Heat-bath dynamics of the Blume–Emery–Griffiths chain

Each site of an infinite chain has a spin +, 0 or −. There may be no bond +− or −+. A configuration's weight has a factor 4 for each bond ++ or −− and 2 for each spin 0. At rate 1 each site is redrawn given all the others. Bound the generator's gap Δ in equilibrium.

All bounds are rounded outwards (lower ones down, upper ones up). The percentage width comes from the printed bounds, as does the factor after “at least”, which is rounded down.

Minus the generator is H = Σhᵢ, with projectors hᵢ = 1 − (conditional average over site i). In each context, with a dot for that site, the odds of +:0:− are
8:1:0 in +·+
2:1:0 in +·0 0·+
1:2:1 in 0·0
0:1:2 in 0·− −·0
0:1:8 in −·−
Elsewhere its value is forced.
The moves connect all fillings of 2 or more sites, so only constants are invariant.

Path coupling gives Δ ≥ κ if a one-site difference between two copies always heals faster, by κ, than it spreads. The same update rule extends to forbidden configurations, so the copies may pass through those. The difference heals at rate 1, and spreads at the total variation by which it shifts a neighbour's law. When the site beyond is +, 0, −, that is:
difference | either side | worst total
+/0 | 2/9, 5/12, 2/3 | 4/3
+/− | 8/9, 2/3, 8/9 | 16/9
0/− | 2/3, 5/12, 2/9 | 4/3
So κ = 1 − 16/9 = −7/9, which fails.

H² is H plus anticommutators, and only nearby ones can be negative. They obey {hᵢ,hⱼ} ≥ −c(hᵢ + hⱼ), with c the largest canonical correlation below 1 between the two sites, given the rest. The leading cases, one for each nonzero value:
context | joint weights | c²
+··+ | [[16,2,0], [2,1,0], [0,0,0]] | 12²/(18·3·18·3) = 4/81
+··0 | [[8,4,0], [1,2,1], [0,0,0]] | 7/27
+··− | [[0,2,0], [0,1,2], [0,0,0]] | 4²/(2·3·3·2) = 4/9
So c ≤ 2/3: H² ≥ (1 − 2c)H has coefficient −1/3 and fails.

The transfer matrix on +, 0, − is [[4,2,0], [1,2,1], [0,2,4]]. From (x − 4)(x² − 6x + 4) = 0 its top eigenvalue is 3 + √5, with left vector (1, 1.236, 1) and right (1, 0.6180, 1). Unrounded, these give P(++) = 0.2764, P(+0) = 0.0854, P(0+) = 0.0854, P(00) = 0.1056, P(0−) = 0.0854, P(−0) = 0.0854, P(−−) = 0.2764.

Upper bounds. A test function Σₓe^(ikx)uₓ gives Δ ≤ f/S, its Dirichlet form over its variance, per site. Below, [w] is 1 where the string w occurs and 0 elsewhere. For u = spin at k = 0, f sums probability × rate × |change|² over one direction of each move that contributes: +(0→+)+ 0.0264 × 8/9 × 1; +(0→+)0 0.0326 × 2/3 × 1; 0(0→+)+ 0.0326 × 2/3 × 1; 0(0→+)0 0.0403 × 1/4 × 1; 0(−→+)0 0.0202 × 1/4 × 4; 0(−→0)0 0.0202 × 1/2 × 1; 0(−→0)− 0.0652 × 1/3 × 1; −(−→0)0 0.0652 × 1/3 × 1; −(−→0)− 0.211 × 1/9 × 1. S is the Fourier sum of the covariances at all distances, and both come from unrounded values. The best few distinct bounds from each length of string, with k the best multiple of π/2 or π/3 for each u:
u | mean | covariance at distance 0, 1, … | k | S | f | Δ ≤
spin | 0 | 0.724, 0.553, 0.422 | 0 | 5.407 | 0.1742 | 0.0323
[+] | 0.362 | 0.231, 0.145, 0.107 | 0 | 1.42 | 0.0821 | 0.0579
[0] | 0.276 | 0.200, 0.0292, 0.00426 | 0 | 0.268 | 0.154 | 0.575
[+] − [0] | 0.0854 | 0.631, 0.204, 0.115 | 0 | 1.955 | 0.3902 | 0.200
[++] | 0.276 | 0.200, 0.135, 0.0849 | 0 | 1.16 | 0.137 | 0.119
[+0] | 0.0854 | 0.0781, −0.00729, −0.00106 | 0 | 0.0610 | 0.0386 | 0.633
[+++] | 0.211 | 0.167, 0.117, 0.0786 | 0 | 0.962 | 0.192 | 0.200
[++0] | 0.0652 | 0.0610, −0.00426, −0.00426 | 0 | 0.04251 | 0.02527 | 0.595
Optimizing u on 2, 3, 4, 5, 6 sites (4, 10, 24, 58, 140 parameters, 0.2 s) gives Δ ≤ 0.0304, 0.0277, 0.0271, 0.0269, 0.0269 at k = 0.

Lower bounds. Let εₘ be the least nonzero level of m consecutive terms with the worst fixed boundary. Terms more than 1 apart commute, so their products are ≥ 0, and ‖h‖ ≤ 1. Squaring the block and adding its translates, as Knabe did, then gives Δ ≥ (mεₘ − 1)/(m − 1), which no length below makes positive. A semidefinite program also finds a γ for which H² − γH splits into positive m-term pieces and positive distant products, so Δ ≥ γ.
m | largest matrix | εₘ ≥ | that boundary | unknowns in the program | γ | seconds
2 | 7 | 1/3 | +…− | 9 | fails (≈ −0.33) | 0.03
3 | 17 | 0.1716 | 0…0 | 79 | fails (≈ −0.081) | 0.06
4 | 41 | 0.1119 | 0…0 | 528 | fails (≈ −0.0023) | 0.3
5 | 99 | 0.0840 | 0…0 | 3244 | 0.0187 | 11
6 | 239 | 0.0686 | 0…0 | – | not run | 0.2

So 0.0187 ≤ Δ ≤ 0.0269, a width of 30% of the upper bound. The level ε₆ exceeds Δ by a factor of at least 2.5.